The equation of state of the Hubbard model with correlated hopping on a chain with four-rings and five sites per cell

Spin-½ electrons move on an infinite one-dimensional lattice with sites A, B, C, D and E in each cell. Each cell's bonds, with the far end's cell offset in brackets, are of four types:
  α: A–E
  β: B–C, C–D
  γ: B–E, D–E
  δ: A–E(1), E–A(1)
Coordination numbers are 3 for A, 2 for B, C and D, and 5 for E.

  H = Σ_bonds [−t T_ij + κ(X_ij + X_ji)] + Σ_sites U d_i,

with T_ij = Σ_σ (c†_iσ c_jσ + h.c.), n_i = n_i↑ + n_i↓, d_i = n_i↑ n_i↓ and X_ij = Σ_σ (c†_iσ c_jσ + h.c.) n_i,−σ. Here t = 1, κ = 0.6 and U = 5. Let e(n) be the ground-state energy per site at n electrons per site. What do bounds on it prove about the chemical potential, the charge gap at n = 2/5 and phase separation?

Bounds are rounded outwards (lower ones down, upper ones up). Percentages come from the printed numbers.

Lower bounds come from Anderson's argument. In a symmetry-averaged state equivalent terms have equal means, so one cell of H − μ Σ n_i has the same mean as any cluster operator h with the same total coefficient for each type of term. That mean is at least the lowest level of h over all particle numbers, or the sum of these if several clusters share h. The equivalent sites are B ~ D. The coefficients are optimized on the sites A0 B0 C0 E0 (I) and E0 A1 E1 E2 (II), and then on A0 E0 A1 B1 C1 D1 E1 A2, there with T_ij and S_i·S_j allowed on further pairs (S_i the spin at i), in 11 s a point. Sites are named by position, so B1 is site B of cell 1. Upper bounds are from matrix-product states of bond dimension up to 56. The gap between the two is given relative to the energy that the upper bound gains over uncorrelated sites, filled at random so as to minimize just the on-site terms.

At n = 2/5, with sites numbered from 1 as listed, the coefficients on four sites, at μ = −1.044, round to
  h on I = −0.656 T_14 − 2 T_23 − 2 T_24 − 0.235 X_14 + 0.4 X_41 + 1.2 X_23 + 1.2 X_32 + 1.2 X_24 + 1.2 X_42 + 5.87 d_1 + 10 d_2 + 5 d_3 + 3.128 d_4 + 0.332 n_1 + 2.088 n_2 + 1.044 n_3 + 0.427 n_4.
  h on II = −0.344 T_23 − 2(T_12 + T_24)/2 + 0.835 X_23 + 0.2 X_32 + 1.2(X_21 + X_24)/2 + 1.2(X_12 + X_42)/2 − 0.87 d_2 + 1.884(d_1 + d_4)/2 − 0.012 d_3 + 0.712 n_2 + 0.508(n_1 + n_4)/2 + 0.109 n_3.
With 0, 1, 2, … electrons the lowest levels are about 0.00, −1.614, −1.614, −0.76, 2.63, 6.90, 13.17, 19.65, 31.78 on I; 0.00, −0.996, −0.996, −0.996, −0.88, 0.11, 1.11, 2.39, 3.66 on II. The proved minima give e ≥ [−1.6143 − 0.9962 − 1.044 × 2]/5 = −0.9397. A separate certificate, not shown, has less rounded coefficients, and its own minima over all particle numbers give −0.9396.

The table's other lower bounds, including all those on 8 sites, come from separate certificates that are not shown. Unless stated otherwise, what follows uses the better lower bound in each row. Each certificate holds at every density, as a line of slope μ below e(n).
n | lower bound, 4 sites | lower bound, 8 sites | upper bound | uncorrelated sites | gap | the better bound's line
1/5 | −0.5993 | −0.5638 | −0.5070 | 0 | 11% | −0.1582 − 2.028n
2/5 | −0.9396 | −0.7913 | −0.7532 | 0 | 5.1% | −0.6413 − 0.375n
3/5 | −0.9832 | −0.7941 | −0.7543 | 0 | 5.3% | −1.0611 + 0.445n
4/5 | −0.7123 | −0.5620 | −0.5130 | 0 | 9.6% | −1.6636 + 1.377n
1 | −0.1912 | −0.1219 | −0.1068 | 0 | 14% | −4.0869 + 3.965n
6/5 | 0.7314 | 0.8263 | 0.8484 | 1.0000 | 15% | −4.9337 + 4.8n
7/5 | 1.7187 | 1.7942 | 1.8118 | 2.0000 | 9.4% | −5.1484 + 4.959n
8/5 | 2.7685 | 2.8118 | 2.8241 | 3.0000 | 7.0% | −5.4794 + 5.182n
9/5 | 3.8688 | 3.8708 | 3.8911 | 4.0000 | 19% | −5.9338 + 5.447n
Exactly, e(0) = 0 and e(2) = 5.

Since e is convex, its slopes on either side of n lie between those of any chords to a lower and a higher density. The best chords give:
  n = 1/5: μ ≥ (−0.5638 − 0)/0.2 ≥ −2.82 and μ ≤ (−0.7532 + 0.5638)/0.2 ≤ −0.94
  n = 2/5: μ ≥ (−0.7913 + 0.5070)/0.2 ≥ −1.43 and μ ≤ (−0.7543 + 0.7913)/0.2 ≤ 0.19
  n = 3/5: μ ≥ (−0.7941 + 0.7532)/0.2 ≥ −0.21 and μ ≤ (−0.5130 + 0.7941)/0.2 ≤ 1.41
  n = 4/5: μ ≥ (−0.5620 + 0.7543)/0.2 ≥ 0.96 and μ ≤ (−0.1068 + 0.5620)/0.2 ≤ 2.28
  n = 1: μ ≥ (−0.1219 + 0.5130)/0.2 ≥ 1.95 and μ ≤ (1.8118 + 0.1219)/0.4 ≤ 4.84
  n = 6/5: μ ≥ (0.8263 + 0.1068)/0.2 ≥ 4.66 and μ ≤ (1.8118 − 0.8263)/0.2 ≤ 4.93
  n = 7/5: μ ≥ (1.7942 + 0.1068)/0.4 ≥ 4.75 and μ ≤ (2.8241 − 1.7942)/0.2 ≤ 5.15
  n = 8/5: μ ≥ (2.8118 − 1.8118)/0.2 ≥ 5.00 and μ ≤ (3.8911 − 2.8118)/0.2 ≤ 5.40
  n = 9/5: μ ≥ (3.8708 − 2.8241)/0.2 ≥ 5.23 and μ ≤ (5 − 3.8708)/0.2 ≤ 5.65
The charge gap at n = 2/5, the jump of the slope, is at most 0.19 + 1.43 = 1.62. Chords cannot show that it is positive.

If two densities coexist, e is linear between them. That rules out these pairs, and any that enclose them:
  0 and 2/5: mixed with weights 1/2 and 1/2, they have energy at least −0.3957, but e(1/5) ≤ −0.5070;
  1/5 and 3/5: mixed with weights 1/2 and 1/2, they have energy at least −0.6790, but e(2/5) ≤ −0.7532;
  2/5 and 4/5: mixed with weights 1/2 and 1/2, they have energy at least −0.6767, but e(3/5) ≤ −0.7543;
  3/5 and 1: mixed with weights 1/2 and 1/2, they have energy at least −0.4580, but e(4/5) ≤ −0.5130;
  4/5 and 6/5: mixed with weights 1/2 and 1/2, they have energy at least 0.1321, but e(1) ≤ −0.1068;
  6/5 and 8/5: mixed with weights 1/2 and 1/2, they have energy at least 1.8190, but e(7/5) ≤ 1.8118;
  7/5 and 9/5: mixed with weights 1/2 and 1/2, they have energy at least 2.8325, but e(8/5) ≤ 2.8241;
  8/5 and 2: mixed with weights 1/2 and 1/2, they have energy at least 3.9059, but e(9/5) ≤ 3.8911.

At a given μ the density minimizes e − μn. A line a + sn and a trial value Φ of e − μn then require a + (s − μ)n ≤ Φ.
  At μ = −0.5 the state with n = 2/5 reaches −0.5532, so n ≥ (−0.5532 + 0.1582)/(−2.028 + 0.5) ≥ 0.25 and n ≤ (−0.5532 + 1.0611)/(0.445 + 0.5) ≤ 0.54.
  At μ = 1 the state with n = 3/5 reaches −1.3543, so n ≥ (−1.3543 + 1.0611)/(0.445 − 1) ≥ 0.52 and n ≤ (−1.3543 + 1.6636)/(1.377 − 1) ≤ 0.83.
  At μ = 2.5 the state with n = 1 reaches −2.6068, so n ≥ (−2.6068 + 1.6636)/(1.377 − 2.5) ≥ 0.83 and n ≤ (−2.6068 + 4.0869)/(3.965 − 2.5) ≤ 1.02.
  At μ = 4 the state with n = 1 reaches −4.1068, so n ≥ (−4.1068 + 1.6636)/(1.377 − 4) ≥ 0.93 and n ≤ (−4.1068 + 4.9337)/(4.8 − 4) ≤ 1.04.